A one-dimensional cluster A₃BC with contact forces

The real line holds three bosons A of mass 9, one particle B of mass 5 and a fixed centre C. H = Σpᵢ²/2mᵢ + Σgᵢⱼδ(xᵢ − xⱼ) over ten pairs (ħ = 1), where g(AA) = 0, g(AB) = −2, g(AC) = −1 and g(BC) = −3. Is A₃BC stable, and where is the bottom E of its spectrum?

Decimal bounds, including those on the margin of stability, are rounded outwards (lower ones down, upper ones up). Percentages come from the printed bounds.

A pair of reduced mass μ has the cusp exp(−κ|x|), with κ = −μg: κ(AA) = 0 × 9/2 = 0, κ(AB) = 2 × 45/14 = 45/7, κ(AC) = 1 × 9 = 9 and κ(BC) = 3 × 5 = 15. So AB is bound at −½ × 45/7 × 2 = −45/7, AC is bound at −½ × 9 × 1 = −9/2 and BC is bound at −½ × 15 × 3 = −45/2.

Share each particle's kinetic energy equally among its attractive pairs (two for A, four for B), which then have reduced masses μ(AB) = 180/19, μ(AC) = 18 and μ(BC) = 20. That gives E ≥ −Σμg²/2 = −3303/19 ≥ −173.8422.

Barta: E is at least the least Hψ/ψ of any positive ψ. The product ψ of the ten cusps cancels every δ, and decays in each gap at the rate a = Σκ of the pairs spanning it. With vᵢ = −∂ᵢ ln ψ/mᵢ, the ten orderings up to reflection have
ordering | a | v | Hψ/ψ = −Σ½mv² | probability, rounded to sum to 1
AAABC | 108/7, 216/7, 324/7, 42 | −12/7, −12/7, −12/7, 6/7, 0 | −2034/49 | 0.0593
AAACB | 108/7, 216/7, 324/7, 240/7 | −12/7, −12/7, −12/7, 0, 48/7 | −7704/49 | 0.0727
AABAC | 108/7, 216/7, 276/7, 42 | −12/7, −12/7, −12/7, −2/7, 0 | −1674/49 | 0.0697
AABCA | 108/7, 216/7, 276/7, 108/7 | −12/7, −12/7, −12/7, 0, 12/7 | −2304/49 | 0.1896
AACAB | 108/7, 216/7, 258/7, 240/7 | −12/7, −12/7, 0, 2/7, 48/7 | −7074/49 | 0.0913
AACBA | 108/7, 216/7, 258/7, 108/7 | −12/7, −12/7, 0, 30/7, 12/7 | −4194/49 | 0.2028
ABAAC | 108/7, 258/7, 276/7, 42 | −12/7, −30/7, −2/7, −2/7, 0 | −2934/49 | 0.0583
ABACA | 108/7, 258/7, 276/7, 108/7 | −12/7, −30/7, −2/7, 0, 12/7 | −3564/49 | 0.1587
ACAAB | 108/7, 276/7, 258/7, 240/7 | −12/7, 0, 2/7, 2/7, 48/7 | −6444/49 | 0.0714
BAAAC | 240/7, 258/7, 276/7, 42 | −48/7, −2/7, −2/7, −2/7, 0 | −5814/49 | 0.0262
The least value, in AAACB, proves E ≥ −7704/49 ≥ −157.2245. The probabilities go as 1/Πa, and averaging with their unrounded values gives E ≤ −83.2595.

The v need not be a gradient. Squaring ∂ᵢ + mᵢvᵢ proves E ≥ −max Σ½mv² whenever the separation speeds of two neighbours, before and after their exchange, add up to at least −2g: 0 for AA, 4 for AB, 2 for AC and 6 for BC. The centre C keeps v = 0. The optimum rounds to this, with v reversed and negated in mirror images.
ordering | v | Σ½mv²
AAABC | −2.54, −2.54, −2.54, −1.35, 0 | 91.65285
AAACB | −1.66, −1.66, −1.66, 0, 4.65 | 91.25685
AABAC | −2.8, −2.8, −2.86, −0.05, 0 | 91.02025
AABCA | −2.57, −2.57, −2.47, 0, 1.95 | 91.8076
AACAB | −1.51, −1.51, 0, 0.34, 5.31 | 91.53135
AACBA | −1.84, −1.84, 0, 3.53, 2.56 | 91.11385
ABAAC | −3.08, −4.38, −0.32, −0.32, 0 | 91.5714
ABACA | −2.88, −4.06, −0.16, 0, 1.68 | 91.3498
ACAAB | −1.41, 0, 0.49, 0.49, 5.67 | 91.4796
BAAAC | −5.89, −0.59, −0.59, −0.59, 0 | 91.4296
In AACBA, for instance, AA has 2 × 0 = 0, AC has 1.84 + 0.16 = 2 with ACABA, CB has 3.53 + 2.47 = 6 with AABCA and BA has −0.97 + 4.97 = 4 with AACAB. Hence E ≥ −91.8076.

For an upper bound, let the rate in a gap depend freely on the two groups that it separates: a = 18.4 for A–A₂BC, 28.5 for B–A₃C, 51.7 for C–A₃B, 34.9 for A₂–ABC, 37.7 for AB–A₂C, 45.4 for AC–A₂B and 49.8 for BC–A₃.
ordering | probability, rounded to sum to 1 | v | Σ½mv² | contacts Σga
AAABC | 0.0514 | −92/45, −11/6, −149/90, −0.38, 0 | 46.63 | −99.6 − 155.1 = −254.7
AAACB | 0.0932 | −92/45, −11/6, −149/90, 0, 5.7 | 127.5 | −49.8 − 85.5 = −135.3
AABAC | 0.0563 | −92/45, −11/6, −2.1, −0.7, 0 | 47.16 | −69.8 − 90.8 − 51.7 = −212.3
AABCA | 0.1583 | −92/45, −11/6, −2.1, 0, 92/45 | 63.77 | −69.8 − 136.2 − 18.4 = −224.4
AACAB | 0.1231 | −92/45, −11/6, 0, 46/45, 5.7 | 119.9 | −34.9 − 37.7 − 57 = −129.6
AACBA | 0.1906 | −92/45, −11/6, 0, 3.86, 92/45 | 89.99 | −34.9 − 113.1 − 36.8 = −184.8
ABAAC | 0.0522 | −92/45, −3.86, −77/90, −0.7, 0 | 61.56 | −36.8 − 75.4 − 51.7 = −163.9
ABACA | 0.1466 | −92/45, −3.86, −77/90, 0, 92/45 | 78.16 | −36.8 − 75.4 − 45.4 − 18.4 = −176
ACAAB | 0.0946 | −92/45, 0, 77/90, 46/45, 5.7 | 108.0 | −18.4 − 45.4 − 57 = −120.8
BAAAC | 0.0337 | −5.7, −46/45, −77/90, −0.7, 0 | 91.43 | −57 − 51.7 = −108.7
The unrounded entries give E ≤ −86.8955, and sums of 3, 8 and 24 such functions, with identical particles told apart and then symmetrized, give −87.3438, −88.1019 and −88.3786 (3.8 s).

Against E ≤ −88.3786, relative gaps are 97% for shared kinetic energy, 78% for Barta and 3.4% for the unrounded v, whose bound is −91.4110 (30 ms). Uncertified, the optimum's multipliers (and the trial state) give probability 0.192 (0.195) to AACBA, 0.134 (0.153) to AABCA and 0.134 (0.144) to ABACA, the trial state's three likeliest orderings, while ⟨δ⟩ is 8.41 (8.71) for AA, 12.82 (11.91) for AB, 14.52 (15.11) for AC and 20.77 (20.02) for BC.

The same bound on the fragments gives thresholds of at least −67.4546 for A + A₂BC, at least −44.3867 for A₂ + ABC, at least −23.6851 for C + A₃B, −45/2 for BC + A₃, at least −19.0609 for AC + A₂B, −108/7 for AB + A₂C and −27/2 for B + A₃C. So A₃BC is stable, by at least 20.9240, or about 24% of |E|.